Eight spin-½ electrons on Haldane's sphere at 2l = 11 with gate-screened repulsion in the n = 1 level, total spin 0

N = 8 spin-½ electrons share the 12 orbitals of one Landau level on a sphere, a finite shell with l = 11/2. That is one flux quantum below the value 2l = 2 N − 4 of the Haldane–Rezayi ν = 1/2 state. With n_m the number of pairs of angular momentum 2l − m (spin triplets for odd m, singlets otherwise), and Haldane's pseudopotentials V_m as coefficients,
H = 0.6566 n₀ + 0.4332 n₁ + 0.5128 n₂ + 0.3366 n₃ + 0.2749 n₄ + 0.2399 n₅ + 0.2172 n₆ + 0.2017 n₇ + 0.191 n₈ + 0.1837 n₉ + 0.1791 n₁₀ + 0.177 n₁₁.
These are the rounded values for 1/r − 1/√(r² + 100) (in units of e²/εℓ) in the n = 1 Landau level, with r the chord in magnetic lengths ℓ and radius √(9/2). There is no neutralizing background. Bound the lowest energy E with total spin S = 0.

Bounds are rounded outwards (lower ones down, upper ones up), and the certificate's constant down. Gaps come from the printed numbers.

The 12 numbers n_m ≥ 0 sum to 28, of which S(S + 1)/2 + 3N(N − 2)/8 = 18 are triplets. Spread evenly over the pair states they give 9.947, the mean energy of all 70,785 states with S = S_z = 0. The best S = 0 vector in 11,483 occupation states (1 s) gives E ≤ 8.680. Gaps to the upper bound are given as shares of the 1.267 gained below that mean.

Minimizing ⟨H⟩ over mean n_m, under conditions that every state obeys, bounds E from below. The rank-k density multipole has the square G_k = 8 + 2 Σ R_k(m) n_m ≥ 0, where the 6j symbol in R_k(m) = 12(−1)^m{11/2 11/2 11−m; 11/2 11/2 k} makes it a polynomial in x = (11 − m)(12 − m)/71.5 − 1: R₁ = x, R₂ = (429 x² + 6 x − 143)/280. The spin density gives G′_k = 24 + 2 (Σ_triplet − 3 Σ_singlet) R_k n_m ≥ 0.
With G₁ alone, the minimum 8.204 has n₁ = 100/17, n₄ = 10 and n₅ = 206/17, where R₁ ≈ 0.538, −0.217, −0.413 and G₁ = 0.
With G₁ and G₂ alone, the minimum 8.326 has n₁ ≈ 8.78, n₄ ≈ 2.43, n₅ ≈ 9.22 and n₆ ≈ 7.57, where R₂ ≈ −0.055, −0.443, −0.259, −0.007 and G₁ = G₂ = 0.
With G₁, …, G₄ alone, the minimum 8.339 has n₁ ≈ 8.34, n₄ ≈ 4.96, n₅ ≈ 9.66, n₆ ≈ 3.75 and n₁₀ ≈ 1.29, where R₄ ≈ −0.478, 0.276, −0.087, −0.390, 0.720 and G₁ = G₂ = G₄ = 0.
With G₁, …, G₅ alone, the minimum 8.371 has n₁ ≈ 7.92, n₃ ≈ 0.298, n₄ = 10, n₅ ≈ 3.12, n₇ ≈ 6.58 and n₉ ≈ 0.0785, where R₅ ≈ −0.333, 0.168, −0.293, −0.340, 0.390, 0.007 and G₁ = G₂ = G₄ = G₅ = 0.
Each row gives the bound, and the multipole that its minimum violates most (relative to its constant term), both from unrounded n_m.
conditions | E ≥ | gap | worst multipole | time
G_k, k ≤ 1 | 8.204 | 38% | G₅ = −10 | <1 ms
G_k, k ≤ 2 | 8.326 | 28% | G₄ = −6.6 | <1 ms
G_k, k ≤ 3 | 8.326 | 28% | G₄ = −6.6 | <1 ms
G_k, k ≤ 4 | 8.339 | 27% | G₅ = −8.3 | 2 ms
G_k, k ≤ 5 | 8.371 | 24% | G′₄ = −6.1 | 2 ms
all G_k, G′_k | 8.381 | 24% | all ≥ 0 | 6 ms
Onsager's choice, subtracting the potential's own multipole expansion, gives 7.888 (gap 63%).

A rounded certificate for the full linear program subtracts
0.102 G₁ + 0.0152 G₂ + 0.0073 G₄ + 0.01 G₅ + 0.0016 G′₄ + 0.0031 (triplets − 18)
from H, leaving the constant −1.05860 and pair energies ≥ 0.33707. So E ≥ 28·0.33707 − 1.05860 ≥ 8.379. The best trial state's excess of 0.301 over that sits, by unrounded values, in n₂ (46%), G₂ (16%), G′₄ (12%), G₅ (11%), n₁₀ (6%) and G₄ (6%), with the other 3% in smaller terms. The unrounded certificate, which isn't printed, proves the stronger 8.381.

For cubic O, O†O + OO† has no three-body part, so it constrains the n_m too. Its positivity for O = a†a†a† (T1: 28 blocks up to 4×4, 30 ms) leaves the bound as it is. Adding O = a†a†a (T2: 33 blocks up to 12×12, 0.1 s) gives 8.499 (gap 14%). In all, 8.499 ≤ E ≤ 8.680, with the lower bound from the run with T2, whose own certificate isn't printed.

The mean n_m for m ≤ 9 at each optimum, and the structure factor from all the unrounded n_m (uncertified):
m | x | spread evenly | linear program | + T1, T2 | best trial
0 | 0.85 | 2.95 | 0 | 0.00 | 0.04
1 | 0.54 | 5.73 | 7.87 | 7.35 | 7.47
2 | 0.26 | 2.44 | 0 | 0.02 | 1.08
3 | 0.01 | 4.64 | 0.93 | 5.21 | 4.79
4 | −0.22 | 1.92 | 8.64 | 4.17 | 2.21
5 | −0.41 | 3.55 | 3.97 | 3.69 | 3.70
6 | −0.58 | 1.41 | 0.68 | 2.57 | 3.81
7 | −0.72 | 2.45 | 5.24 | 1.75 | 1.27
8 | −0.83 | 0.90 | 0.68 | 2.33 | 1.99
9 | −0.92 | 1.36 | 0 | 0.00 | 0.68
G_k/8 for k = 1, …, 11, linear program: 0, 0, 1.49, 0, 0, 0.19, 1.17, 1.99, 1.00, 0.47, 0.83.
+ T1, T2: 0.00, 0.16, 0.92, 0.47, 0.28, 0.32, 0.66, 0.91, 0.81, 1.02, 1.35.
Best trial: 0.00, 0.40, 0.68, 0.30, 0.41, 0.70, 0.61, 0.59, 0.92, 1.14, 1.23.

The same conditions, spin by spin:
S | E ≥ | E ≤
0 | 8.499 | 8.680
1 | 8.487 | 8.672
2 | 8.483 | 8.646
3 | 8.483 | 8.616
4 | 8.503 | 8.550
No spin is excluded for the ground state. A Zeeman term −B S_z forces S = 4 when B > 0.067.